A strict-correlation bound on the ground state of six electrons hopping on 8 sites of a triangular lattice

A finite lattice model has six spin-½ electrons, at most two per site. Along two unit vectors at 60°, the sites are A (1,0), B (2,0), C (1,1), D (2,1), E (3,1), F (0,2), G (1,2), H (1,3):

  A B
   C D E
  F G
     H

The softened Coulomb pair energy 500/√(r² + 9) is rounded to w = 158, 144, 139, 125, 118 at squared distances r² = 1, 3, 4, 7, 9. A pair on one site has w = 167. An attraction −w to each of E and G (−167 on the site itself) gives the rounded site energies v = A −264, B −288, C −297, D −316, E −311, F −283, G −311, H −297. With n_i counting the particles on site i, the Hamiltonian is Ĥ = T + Σ v_i n_i + W, where W is the total repulsion and T hops with amplitude −t = −50 along the bonds AB, AC, BC, BD, CD, CF, CG, DE, DG, FG, GH. E₀ is its lowest eigenvalue.

Bounds are rounded outwards (lower ones down, upper ones up). Gaps come from the printed numbers.

The pair energies are
    A   B   C   D   E   F   G   H
A 167 158 158 144 125 144 139 118
B     167 158 158 144 139 144 125
C         167 158 139 158 158 139
D             167 158 144 158 144
E                 167 125 144 139
F                     167 158 144
G                         167 158
H                             167

Upper bounds. Without hopping, the best configuration (list of occupied sites) is AAEEHH, with repulsion 2029 and site energy −1744, so E₀ ≤ 285. A trial vector from diagonalizing 3136 states of least |S_z| gives E₀ ≤ −133.04, with ⟨n⟩ = A 0.74, B 0.61, C 0.60, D 0.64, E 1.43, F 0.40, G 0.75, H 0.82 (rounding makes them total 5.99). Gaps are relative to the 418.04 that hopping gains.

Lower bounds. For any potential u, Ĥ = (T + Σ (v_i + u_i) n_i) + (W − Σ u_i n_i). The first part describes free fermions, and is at least the sum of its lowest filled levels, which are rounded down here. The second is classical, and is at least its minimum over the 784 configurations.
1. Take u = 0. The filled levels sum to −2·466.48 − 2·355.96 − 2·341.37 = −2327.62. The classical minimum is 2029, at AAEEHH. So E₀ ≥ −298.62 (gap 40%).
2. Take u = −v, which leaves bare hopping. The filled levels sum to −2·166.57 − 2·61.76 − 2·38.62 = −533.90. The classical minimum is 2029 − 1744 = 285, at AAEEHH. So E₀ ≥ −248.90 (gap 28%).
3. Take the mean field of the trial occupations, Σ_{j≠i} w_ij ⟨n_j⟩ + 83.5⟨n_i⟩, rounded and shifted: u = (26, 80, 103, 115, 0, 71, 92, 26). The filled levels sum to −2·380.24 − 2·320.37 − 2·298.11 = −1997.44. The classical minimum is 2214 − 487 = 1727, at BBDDFH (tied with BDDFFH). So E₀ ≥ −270.44 (gap 33%).
4. Maximize over u, which is Kohn–Sham theory with the strictly correlated functional, and round: u = (0, 41, 64, 75, 27, 17, 65, 6). The filled levels sum to −2·413.30 − 2·325.64 − 2·307.86 = −2093.60. The classical minimum is 2156 − 214 = 1942, at ABDEGH (tied with 11 others). So E₀ ≥ −151.60 (gap 4.4%).

Before u is rounded, mixtures of the free ground states and of the classical minima share one density, A 0.72, B 0.60, C 0.60, D 0.68, E 1.38, F 0.44, G 0.74, H 0.84 (uncertified). The determinant of the filled levels is itself a trial state, with energy at most −130.1. The gap of 18.56 has two sources: the trial vector lies 2.15 above step 4's sum of levels and 16.41 above its classical minimum. Eight of the vector's likeliest configurations are
configuration | repulsion W | Σu | W − Σu above its minimum | probability
ACEEGH | 2131 | 189 | 0 | 0.027
ABEEGH | 2113 | 166 | 5 | 0.025
ACDEGH | 2179 | 237 | 0 | 0.024
BCEEGH | 2181 | 230 | 9 | 0.023
ABDEGH | 2156 | 214 | 0 | 0.023
BCDEGH | 2224 | 278 | 4 | 0.017
ACEEFH | 2084 | 141 | 1 | 0.015
ABEEGG | 2172 | 225 | 5 | 0.014

Changing the hopping, with u optimized anew and each gap relative to that hopping's gain:
t | E₀ ≥, with u = 0 | E₀ ≥, best u | E₀ ≤ | gap
3 | 148.3 | 281.689 | 282.028 | 11%
10 | 106.9 | 239.69 | 248.29 | 23%
30 | −89.6 | 51.21 | 68.43 | 8.0%
50 | −298.7 | −151.60 | −133.04 | 4.4%
100 | −828.7 | −674.82 | −654.94 | 2.1%
300 | −2961.4 | −2801.04 | −2780.40 | 0.67%